N-representability conditions beyond T1 and T2: 8 electrons in 6 orbitals of glycolic acid with its C3–O4 bond stretched to 2.00 Å

Glycolic acid (C₂H₄O₃, SMILES OCC(=O)O, with its heavy atoms numbered from the left), with its C3–O4 bond stretched from 1.20 to 2.00 Å. Its heavy atoms lie in the xy plane. Bond lengths in Å: C3–O5 1.33. We keep 8 electrons in 6 localized RHF/6-31G orbitals, and freeze the other 32. Filled in the mean field: 1 = s(O4), 2 = σ(C3–O4), 3 = p(O4), 4 = pz(O4). Empty: 5 = σ*(C3–O4), 6 = πz*(C3–O5).

H = Σ h_pq E_pq + ½ Σ (pq|rs)(E_pq E_rs − δ_qr E_ps), where E_pq = a_p†a_q + b_p†b_q, and a and b annihilate up and down electrons. Our bounds are for this finite model, defined by these rounded integrals, with h_pq = h_qp, (pq|rs) = (qp|rs) = (rs|pq) and all others zero. All energies are in millihartree.
h11 = −5377, h22 = −3478, h33 = −4663, h44 = −4665, h55 = −4363, h66 = −2283, h12 = −195, h13 = 3, h15 = 119, h23 = 1, h25 = 754, h46 = 285
(11|11) = 796, (11|22) = 392, (11|33) = 747, (11|44) = 748, (11|55) = 685, (11|66) = 248, (22|22) = 606, (22|33) = 384, (22|44) = 386, (22|55) = 473, (22|66) = 488, (33|33) = 760, (33|44) = 685, (33|55) = 634, (33|66) = 248, (44|44) = 761, (44|55) = 635, (44|66) = 254, (55|55) = 677, (55|66) = 332, (66|66) = 571
(12|12) = 26, (13|13) = 151, (14|14) = 151, (15|15) = 126, (16|16) = 3, (23|23) = 10, (24|24) = 11, (25|25) = 128, (26|26) = 59, (34|34) = 37, (35|35) = 32, (36|36) = 1, (45|45) = 32, (46|46) = 13, (56|56) = 15
(11|12) = 2, (11|15) = 16, (11|25) = −169, (11|46) = −68, (22|12) = 18, (22|15) = −61, (22|23) = −1, (22|25) = 87, (22|46) = 12, (33|12) = 13, (33|13) = −2, (33|15) = −10, (33|25) = −147, (33|46) = −59, (44|12) = 13, (44|13) = −1, (44|15) = −10, (44|25) = −146, (44|46) = −69, (55|12) = 16, (55|13) = −1, (55|15) = −29, (55|23) = −1, (55|25) = −109, (55|46) = −43, (66|12) = 1, (66|15) = −39, (66|23) = −1, (66|25) = 117, (66|46) = 32
(12|15) = −55, (12|25) = −8, (13|23) = 9, (13|35) = −9, (14|16) = −21, (14|24) = 10, (14|26) = 9, (14|34) = −1, (14|45) = −9, (14|56) = 3, (15|25) = −9, (15|35) = −1, (15|46) = −6, (16|24) = −1, (16|26) = −5, (16|56) = −2, (23|35) = −15, (24|26) = 11, (24|45) = −15, (24|56) = 7, (25|46) = 33, (26|45) = 2, (26|56) = 28, (34|36) = −5, (45|56) = −4

We want a narrow window on the energy E of the lowest singlet. What should we reach for if even the three-index conditions T1 and T2 aren't enough? The variational 2-RDM (two-electron reduced density matrix) lower bound, or bootstrap, is a semidefinite program. Its unknowns are the one- and two-body moments (expectation values), and it minimizes ⟨H⟩ under conditions that the true state meets. The moments that it finds, the minimizer, need not be those of any state. They can be taken real, and averaged over spin rotations and the changes of orbitals' signs that leave H unchanged. We start with the sum rules ⟨N⟩ = 8, ⟨E_pq N⟩ = 8⟨E_pq⟩ and ⟨S²⟩ = 0, and with ⟨O†O⟩ ≥ 0 for every O that removes two electrons (the P condition), adds two (Q) or moves one (G). Once we have added the three-index conditions, we set a target for the gap. At each step we try several further conditions, and keep the cheapest that meets the target, or else the cheapest that gains at least three quarters as much as the best.

For orbital 1, say, n1 = E11, m1 = 2 − n1, S1 is its spin, and z1, s1 and d1 project on zero, single and double occupation. A configuration lists the number of electrons in each orbital. The upper bound comes from a trial state, here the lowest singlet eigenvector, at −20899.869. Its main configurations, with their weights rounded down, are 222200 79.2%, 212111 8.7%, 222101 8.0%, 202220 1.1%, 212210 0.99%, 202202 0.36%. Numbers are computed in floating point unless they are called proved. Proved bounds are rounded outwards. Unproved energies and gains can be off by 1 in their last digit, as we round them so that they add up. Working uses the printed numbers, an expectation value given without working uses the unrounded moments, and a 0 may be a small number rounded.

P, Q and G give −20911.746, which leaves a gap of 11.877. We show a few of the moments, rounded, in units of 10⁻⁴. We mostly pick ones that differ a lot from the trial state's, or that a test below depends on.
moment | meaning | trial state | minimizer
z2 | σ(C3–O4) empty | 170 | 327
n5n6 | electrons in σ*(C3–O4) times electrons in πz*(C3–O5) | 938 | 1687
S2·S6 | spin correlation of σ(C3–O4) and πz*(C3–O5) | 190 | 288
S4·S6 | spin correlation of pz(O4) and πz*(C3–O5) | −1182 | −1415
E52 | an electron from σ(C3–O4) to σ*(C3–O4) | −2077 | −2100
E52² | a pair from σ(C3–O4) to σ*(C3–O4) | −2138 | −2991
E65² | a pair from σ*(C3–O4) to πz*(C3–O5) | 175 | 277
Against the trial state, the minimizer changes the terms of H that move no electrons by +9.24. Among the others, it saves most on moving a pair from σ(C3–O4) to σ*(C3–O4) (−10.92), then an electron from σ(C3–O4) to σ*(C3–O4) (−7.69), then two electrons from σ(C3–O4) and pz(O4) to σ*(C3–O4) and πz*(C3–O5) (−3.42).
With K = n5 + n6 electrons excited, ⟨K(K − 1)⟩/⟨K⟩ would be 1 for double excitations alone. It is 0.75 in the trial state and 1.10 in the minimizer, whose excitations come in larger bunches.

Erdahl's T1 condition is ⟨O†O + OO†⟩ ≥ 0 for any sum O of products of three annihilators. The three-body terms cancel. T2 is like T1, but for products of a creator followed by two annihilators. The negative eigenvalues of the whole T1 matrix, over spin orbitals, add up to −1811 in those units, with most weight on products of the orbitals 256 (13%), 266 (13%), 246 (12%) and 255 (8%). Those of T2 add up to −12207, led by 5†26 (7%), 4†26 (6%), 2†25 (5%) and 5†46 (5%).

To find the numbered tests, we scan thousands of simple inequalities at the minimizer, and pick a few that it breaks, favouring short ones with a large estimated gain.

(1) W = S2·S5 − S2·S6 vanishes unless σ(C3–O4) has an unpaired electron. If only orbital 5 has one too, W ≥ −¾, and if only 6 has, W ≥ −¼. If both have, W is 0 in the quartet and ±½√3 in the doublets. So, rounding down, W ≥ −⅞ s2.
⟨⅞ s2 + S2·S5 − S2·S6⟩ = ⅞(977) + (−731) − 288 ≈ −164, which is impossible. The trial state gives 40.

(2) An orbital that is empty or doubly occupied acts as a spin ½ (Anderson's pseudospin), which adding a pair flips. W = ¼[(n5 − 1)(n6 − 1) + (E56² + E65²)] is a product of the pseudospins of σ*(C3–O4) and πz*(C3–O5). It is ¼ or −¾ if neither is singly occupied, and otherwise 0. So W ≤ ¼(1 − s6).
⟨¼(1 − s6) − W⟩ = ⟨¼ n5 + ½ d6 − ¼ n5n6 − ½ E65²⟩ = ¼(1777) + ½(81) − ¼(1687) − ½(277) = −75.5, which is impossible. The trial state gives 70.

T2′ extends T2 by letting each of its two squares add its own single annihilators, on any of the same orbitals, to O.
Adding all of T1, which costs 2695, leaves 5.782. Adding all of T2′ as well, which costs 30201, leaves 1.498.

Step 1. Together they give −20901.367, which leaves a gap of 1.498. We set a target of 0.07.
moment | meaning | trial state | minimizer
m4 | holes in pz(O4) | 1806 | 2084
n6 | electrons in πz*(C3–O5) | 1813 | 2083
S4·S6 | spin correlation of pz(O4) and πz*(C3–O5) | −1182 | −1374
E52 | an electron from σ(C3–O4) to σ*(C3–O4) | −2077 | −2318
E52E64 | electrons from σ(C3–O4) to σ*(C3–O4) and from pz(O4) to πz*(C3–O5) | −4925 | −5251
Against the trial state, the minimizer changes the terms of H that move no electrons by +13.92. Among the others, it saves most on moving an electron from σ(C3–O4) to σ*(C3–O4) (−12.73).

We can ask that a few orbitals have a positive reduced density matrix, with only the electron numbers and spins that the other orbitals can complete. Its higher moments are new unknowns, shared with any other condition on those orbitals.
A condition's cost is its number of Lagrange multipliers: one for an equation or inequality, and r(r + 1)/2 for each spin block with r rows, which makes 2034 for P, Q and G. Its least eigenvalue is that of its matrix at the current minimizer, in the moments' units, with a row for each distinct product of operators. Its gain is the rise in the bound when we add it and solve again. A density matrix has a row for each allowed state. Higher moments are chosen to make the least eigenvalue as large as possible, even where kept conditions share them.
To search for good orbitals for a type and size of condition, we find its least eigenvalue on up to 20 sets, and try those where it is lowest.
condition | cost | least eigenvalue | gain
density matrix of {2,4,5} | 91 | −2.9 | 0.363
density matrix of {1,2,4,5} | 507 | −1.8 | 0.550
density matrix of {2,3,4,5} | 507 | −1.7 | 0.456
density matrix of {2,4,5,6} | 507 | −2.7 | 1.198
density matrices of all triples | 1820 | −3.0 | 0.708
We keep the density matrix of {2,4,5,6}, and the gap falls to 0.300.

Step 2.
moment | meaning | trial state | minimizer
m4 | holes in pz(O4) | 1806 | 1844
n6 | electrons in πz*(C3–O5) | 1813 | 1854
S4·S6 | spin correlation of pz(O4) and πz*(C3–O5) | −1182 | −1206
E21 | an electron from s(O4) to σ(C3–O4) | 209 | 220
E52 | an electron from σ(C3–O4) to σ*(C3–O4) | −2077 | −2107

The Brillouin conditions are ⟨[H, E_pq]⟩ = 0, which holds in any eigenstate.
condition | cost | least eigenvalue | gain
Brillouin conditions | 15 | – | 0.010
density matrix of {3,4,6} | 91 | −0.03 | 0.003
density matrix of {1,2,4,5} | 507 | −0.02 | 0.213
density matrix of {1,2,5,6} | 507 | −0.02 | 0.243
density matrix of {3,4,5,6} | 507 | −0.02 | 0.015
density matrices of all triples | 1820 | −0.03 | 0.024
The last addition has cut the gain of the density matrices of all triples from 0.708 to 0.024. We keep the density matrix of {1,2,5,6}, and the gap falls to 0.057.

These two additions cost 1014, and meet the target. Leaving out each addition in turn would lose 0.625 and 0.243. With our additions but without T2′, the gap would be 0.401.

For the conditions that we kept, the Lagrange multipliers write H as a constant plus terms with nonnegative expectation values (a sum-of-squares certificate, too long to print). Rounding them and the trial state, checking in exact arithmetic and rounding the result outwards proves −20899.926 ≤ E ≤ −20899.868.
Evaluating the certificate in the trial state shows where the remaining gap is, rounded so as to add up: 0.003 in P, 0.004 in Q, 0.030 in all of T2′, 0.017 in the density matrix of {2,4,5,6} and 0.003 in the density matrix of {1,2,5,6}. The other conditions have under 0.001 each.